Six particles on a line with contact forces, of masses 3, 3, 3, 3, 3 and 1

In the 1D continuum (ħ = 1), six particles with masses 3, 3, 3, 3, 3 and 1 have
H = p₁²/6 + p₂²/6 + p₃²/6 + p₄²/6 + p₅²/6 + p₆²/2 − δ(x₁₂) − δ(x₁₃) − δ(x₁₄) − δ(x₁₅) − 2δ(x₁₆) − δ(x₂₃) − δ(x₂₄) − δ(x₂₅) − 2δ(x₂₆) − δ(x₃₄) − δ(x₃₅) − 2δ(x₃₆) − δ(x₄₅) − 2δ(x₄₆) − 4δ(x₅₆).
E is the bottom of the spectrum at zero total momentum, with no exchange symmetry imposed. Here xᵢⱼ = xᵢ − xⱼ.

Final and intermediate bounds are rounded outwards (lower ones down, upper ones up). Percentage gaps come from the printed bounds.

1. Pairs. If the momentum k is conjugate to a separation x, the lowest level of ak² − gδ(x) is −g²/(4a). A sum of such terms is at least the sum of their minima, and repulsions can be dropped. If each particle splits its kinetic energy equally among its pairs, they get a = 1/15, 1/15, 1/15, 1/15, 2/15, 1/15, 1/15, 1/15, 2/15, 1/15, 1/15, 2/15, 1/15, 2/15, 2/15, and E ≥ −(10/(1/15) + 4·4/(2/15) + 16/(2/15))/4 = −97.5.

2. Local energy. The kinks of ψ = exp(−(3/2)(|x₁₂| + |x₁₃| + |x₁₄| + |x₁₅| + |x₁₆| + |x₂₃| + |x₂₄| + |x₂₅| + |x₂₆| + |x₃₄| + |x₃₅| + |x₃₆| + |x₄₅| + |x₄₆| + 2|x₅₆|)) cancel every δ. With the particles in a given order, ψ decays along each gap at a rate that sums the coefficients across it. Let Q = Σ (change of rate at a particle)²/(its mass). With rates in units of 3/2, Hψ/ψ = −(9/8)Q. Up to symmetry the orders are
123456: rates 5, 8, 9, 8, 6; Q = 5²/3 + 3²/3 + 1²/3 + 1²/3 + 2²/3 + 6² = 148/3
123465: rates 5, 8, 9, 8, 6; Q = 5²/3 + 3²/3 + 1²/3 + 1²/3 + 2² + 6²/3 = 28
123546: rates 5, 8, 9, 9, 6; Q = 5²/3 + 3²/3 + 1²/3 + 3²/3 + 6² = 152/3
123564: rates 5, 8, 9, 9, 5; Q = 5²/3 + 3²/3 + 1²/3 + 4² + 5²/3 = 36
123645: rates 5, 8, 9, 9, 6; Q = 5²/3 + 3²/3 + 1²/3 + 3²/3 + 6²/3 = 80/3
123654: rates 5, 8, 9, 9, 5; Q = 5²/3 + 3²/3 + 1²/3 + 4²/3 + 5²/3 = 76/3
125346: rates 5, 8, 10, 9, 6; Q = 5²/3 + 3²/3 + 2²/3 + 1²/3 + 3²/3 + 6² = 52
125364: rates 5, 8, 10, 9, 5; Q = 5²/3 + 3²/3 + 2²/3 + 1²/3 + 4² + 5²/3 = 112/3
125634: rates 5, 8, 10, 8, 5; Q = 5²/3 + 3²/3 + 2²/3 + 2² + 3²/3 + 5²/3 = 28
126345: rates 5, 8, 10, 9, 6; Q = 5²/3 + 3²/3 + 2² + 1²/3 + 3²/3 + 6²/3 = 92/3
126354: rates 5, 8, 10, 9, 5; Q = 5²/3 + 3²/3 + 2² + 1²/3 + 4²/3 + 5²/3 = 88/3
152346: rates 5, 9, 10, 9, 6; Q = 5²/3 + 4²/3 + 1²/3 + 1²/3 + 3²/3 + 6² = 160/3
152364: rates 5, 9, 10, 9, 5; Q = 5²/3 + 4²/3 + 1²/3 + 1²/3 + 4² + 5²/3 = 116/3
162345: rates 5, 9, 10, 9, 6; Q = 5²/3 + 4² + 1²/3 + 1²/3 + 3²/3 + 6²/3 = 40
512346: rates 6, 9, 10, 9, 6; Q = 6²/3 + 3²/3 + 1²/3 + 1²/3 + 3²/3 + 6² = 164/3
By Barta's inequality the worst order, 512346, gives E ≥ −(9/8)·(164/3) = −61.5.

3. The same ψ as a trial state. An order's weight is its relative multiplicity (1 unless marked) over the product of its rates:
Σ weights = 1/17280 + 1/17280 + 1/19440 + 1/16200 + 1/19440 + 1/16200 + 1/21600 + 1/18000 + 1/16000 + 1/21600 + 1/18000 + 1/24300 + 1/20250 + 1/24300 + 1/29160 ≤ 0.00077427,
Σ weights·Q = (148/3)/17280 + 28/17280 + (152/3)/19440 + 36/16200 + (80/3)/19440 + (76/3)/16200 + 52/21600 + (112/3)/18000 + 28/16000 + (92/3)/21600 + (88/3)/18000 + (160/3)/24300 + (116/3)/20250 + 40/24300 + (164/3)/29160 ≥ 0.029145,
so E ≤ −(9/8)·0.029145/0.00077427 ≤ −42.34.

Result: −61.5 ≤ E ≤ −42.34. Relative to the trial state's total binding, 42.34, the gaps are 130% (equal shares) and 45.3% (local energy). Orders equivalent to 512346 hold 4.4% of ψ², and those equivalent to 125634, with the largest weight, hold 8.1%.

Second case. Six particles with masses 3, 3, 3, 3, 3 and 1 have
H = p₁²/6 + p₂²/6 + p₃²/6 + p₄²/6 + p₅²/6 + p₆²/2 − 2δ(x₁₂) − 2δ(x₁₃) − 2δ(x₁₄) − δ(x₁₅) − 2δ(x₁₆) − 2δ(x₂₃) − 2δ(x₂₄) − δ(x₂₅) − 2δ(x₂₆) − 2δ(x₃₄) − δ(x₃₅) − 2δ(x₃₆) − δ(x₄₅) − 2δ(x₄₆) − 4δ(x₅₆).

1. Pairs. If each particle splits its kinetic energy equally among its pairs, they get a = 1/15, 1/15, 1/15, 1/15, 2/15, 1/15, 1/15, 1/15, 2/15, 1/15, 1/15, 2/15, 1/15, 2/15, 2/15, and E ≥ −(6·4/(1/15) + 4/(1/15) + 4·4/(2/15) + 16/(2/15))/4 = −165.

2. Local energy. The kinks of ψ = exp(−(3/2)(2|x₁₂| + 2|x₁₃| + 2|x₁₄| + |x₁₅| + |x₁₆| + 2|x₂₃| + 2|x₂₄| + |x₂₅| + |x₂₆| + 2|x₃₄| + |x₃₅| + |x₃₆| + |x₄₅| + |x₄₆| + 2|x₅₆|)) cancel every δ. With rates in units of 3/2, Hψ/ψ = −(9/8)Q. Up to symmetry the orders are
123456: rates 8, 12, 12, 8, 6; Q = 8²/3 + 4²/3 + 4²/3 + 2²/3 + 6² = 208/3
123465: rates 8, 12, 12, 8, 6; Q = 8²/3 + 4²/3 + 4²/3 + 2² + 6²/3 = 48
123546: rates 8, 12, 12, 12, 6; Q = 8²/3 + 4²/3 + 6²/3 + 6² = 224/3
123564: rates 8, 12, 12, 12, 8; Q = 8²/3 + 4²/3 + 4² + 8²/3 = 64
123645: rates 8, 12, 12, 12, 6; Q = 8²/3 + 4²/3 + 6²/3 + 6²/3 = 152/3
123654: rates 8, 12, 12, 12, 8; Q = 8²/3 + 4²/3 + 4²/3 + 8²/3 = 160/3
125346: rates 8, 12, 14, 12, 6; Q = 8²/3 + 4²/3 + 2²/3 + 2²/3 + 6²/3 + 6² = 232/3
125364: rates 8, 12, 14, 12, 8; Q = 8²/3 + 4²/3 + 2²/3 + 2²/3 + 4² + 8²/3 = 200/3
125634: rates 8, 12, 14, 12, 8; Q = 8²/3 + 4²/3 + 2²/3 + 2² + 4²/3 + 8²/3 = 176/3
126345: rates 8, 12, 14, 12, 6; Q = 8²/3 + 4²/3 + 2² + 2²/3 + 6²/3 + 6²/3 = 56
126354: rates 8, 12, 14, 12, 8; Q = 8²/3 + 4²/3 + 2² + 2²/3 + 4²/3 + 8²/3 = 176/3
152346: rates 8, 12, 14, 12, 6; Q = 8²/3 + 4²/3 + 2²/3 + 2²/3 + 6²/3 + 6² = 232/3
152364: rates 8, 12, 14, 12, 8; Q = 8²/3 + 4²/3 + 2²/3 + 2²/3 + 4² + 8²/3 = 200/3
162345: rates 8, 12, 14, 12, 6; Q = 8²/3 + 4² + 2²/3 + 2²/3 + 6²/3 + 6²/3 = 64
512346: rates 6, 12, 14, 12, 6; Q = 6²/3 + 6²/3 + 2²/3 + 2²/3 + 6²/3 + 6² = 224/3
By Barta's inequality a worst order, 125346, gives E ≥ −(9/8)·(232/3) = −87.

3. The same ψ as a trial state.
Σ weights = 1/55296 + 1/55296 + 1/82944 + 1/110592 + 1/82944 + 1/110592 + 1/96768 + 1/129024 + 1/129024 + 1/96768 + 1/129024 + 1/96768 + 1/129024 + 1/96768 + 1/72576 ≤ 0.00016449,
Σ weights·Q = (208/3)/55296 + 48/55296 + (224/3)/82944 + 64/110592 + (152/3)/82944 + (160/3)/110592 + (232/3)/96768 + (200/3)/129024 + (176/3)/129024 + 56/96768 + (176/3)/129024 + (232/3)/96768 + (200/3)/129024 + 64/96768 + (224/3)/72576 ≥ 0.010503,
so E ≤ −(9/8)·0.010503/0.00016449 ≤ −71.83.

Result: −87 ≤ E ≤ −71.83. Relative to the trial state's total binding, 71.83, the gaps are 130% (equal shares) and 21.1% (local energy). Orders equivalent to 125346 hold 6.3% of ψ², and those equivalent to 123456, with the joint largest weight, hold 11.0%.